Enclosing the natural occupation numbers of thiazole

Thiazole, C₃H₃NS, is the planar ring S–CH–N–CH–CH, numbered 1 to 5 in that order. The ring atoms lie on a circle in the yz plane, with z pointing from its centre to S1 and numbers increasing from +z towards +y, and outside bonds are radial. It has S1–C2 = 1.73, C2–N3 = 1.31, N3–C4 = 1.35, C4–C5 = 1.39, C5–S1 = 1.71 and C–H = 1.09 Å. Ĥ is the Coulomb Hamiltonian of 6 π electrons (38 more are frozen) in 5 orbitals: π₁² π₂² π₃² of Hartree–Fock (RHF) in cc-pVDZ, and the 2 virtual π combinations closest to the STO-3G space. Its rounded integrals define a finite-basis problem, not the continuum one. Energies are in mEh, with totals counted from E(RHF) = −567.303 Eh. The Fock levels are π₁ −560 (26% on N3), π₂ −385 (50% on S1), π₃ −340 (31% each on C4 and C5), π₄ 197 (36% on C2) and π₅ 332 (40% on C4). Percentages are uncertified weights of orbitals on atoms and, below, of vectors in excitations i → a of the RHF determinant (only the largest are listed).

ψ is the lowest of 50 ¹A′ states (in Cs), and n₁ ≥ … ≥ n₅ are the eigenvalues of its spin-summed one-electron density matrix. Given sharp floors L under its energy and β under the next level, bound them from the energies E and occupations of trial states φ: the normalized Møller–Plesset wavefunctions through a given order. Bounds are rounded outwards. Widths are taken from the printed bounds; other table entries, intermediate steps and diagnostics use unrounded values.

As an exception, sums of occupations come from their rounded bounds. The margin (±) from Weyl's inequality is rounded up.

The second ¹A′ level (32% π₂ → π₄), rounded down, is β = 247. A verified Cholesky factorization of Ĥ − β plus a rank-one term proves that only ψ lies below it (this step needs the whole matrix, and is not timed below). A converged Temple bound gives L ≈ −49.8542. By Eckart, the angle between φ and ψ has sin²θ ≤ (E − L)/(β − L). Half of any orbital's occupation is a probability, sin²α, and no measurement separates two states by more than their angle, so α moves by at most θ. By min–max this holds for each n_k.

Order 2 lies 2.3550 above L, so θ ≤ arcsin √(2.3550/296.854) ≈ 0.08919. Its n₄ = 0.0491 has α = 0.1573, so ψ's lies between 2 sin²(0.1573 − θ) and 2 sin²(0.1573 + θ), in [0.009, 0.120]. Its n₃ = 1.9515 has α = 1.4144, so ψ's lies between 2 sin²(1.4144 − θ) and 2 sin²(1.4144 + θ), in [1.881, 1.991]. Weyl's inequality with the trace distance gives only n₄ = 0.0491 ± 0.179, which does not even prove it positive. The last column divides by the uncertified true n₄ = 0.0772.
φ | dimension | ms to find φ | E − L | θ ≤ | true θ (uncertified) | n₃ of φ | of ψ | n₄ of φ | of ψ | width/n₄
RHF | 1 | <0.1 | 49.9 | 0.423 | 0.26 | 2 | [1.664, 2] | 0 | [0, 0.336] | 4.4
order 1 | 28 | <0.1 | 9.76 | 0.183 | 0.12 | 1.9756 | [1.833, 2] | 0.0255 | [0, 0.170] | 2.2
order 2 | 50 | 0.1 | 2.35 | 0.0892 | 0.061 | 1.9515 | [1.881, 1.991] | 0.0491 | [0.009, 0.120] | 1.4
order 3 | 50 | 0.1 | 0.602 | 0.0451 | 0.031 | 1.9374 | [1.902, 1.965] | 0.0629 | [0.035, 0.099] | 0.83
order 4 | 50 | 0.1 | 0.156 | 0.0230 | 0.016 | 1.9300 | [1.912, 1.946] | 0.0702 | [0.054, 0.089] | 0.45
order 6 | 50 | 0.2 | 0.0100 | 0.00582 | 0.0042 | 1.9245 | [1.9199, 1.9289] | 0.0756 | [0.0712, 0.0802] | 0.12
order 8 | 50 | 0.2 | 0.000539 | 0.00135 | 0.00095 | 1.9232 | [1.9221, 1.9243] | 0.0769 | [0.0758, 0.0780] | 0.028

With order 8's θ ≤ 0.00135:
occupation | φ's natural orbital | in φ | α | in ψ
n₁ | 50% π₂ | 1.9935 | 1.5137 | [1.99317, 1.99380]
n₂ | 58% π₁ | 1.9533 | 1.4174 | [1.9524, 1.9541]
n₃ | 77% π₃ | 1.9232 | 1.3736 | [1.9221, 1.9243]
n₄ | 100% π₄ | 0.0769 | 0.1973 | [0.0758, 0.0780]
n₅ | 100% π₅ | 0.0531 | 0.1637 | [0.0522, 0.0541]

The weak occupations, from n₄ on, add up to [0.1280, 0.1321], while 6 less the others gives [0.1278, 0.1324]. Between 0.02 and 1.98, a common rule for choosing active orbitals, lie n₂ to n₅, and provably no others. Lowering L by 0.1 would widen n₄ to [0.063, 0.092], by 1 to [0.038, 0.128] and by 10 to [0.0005, 0.2737].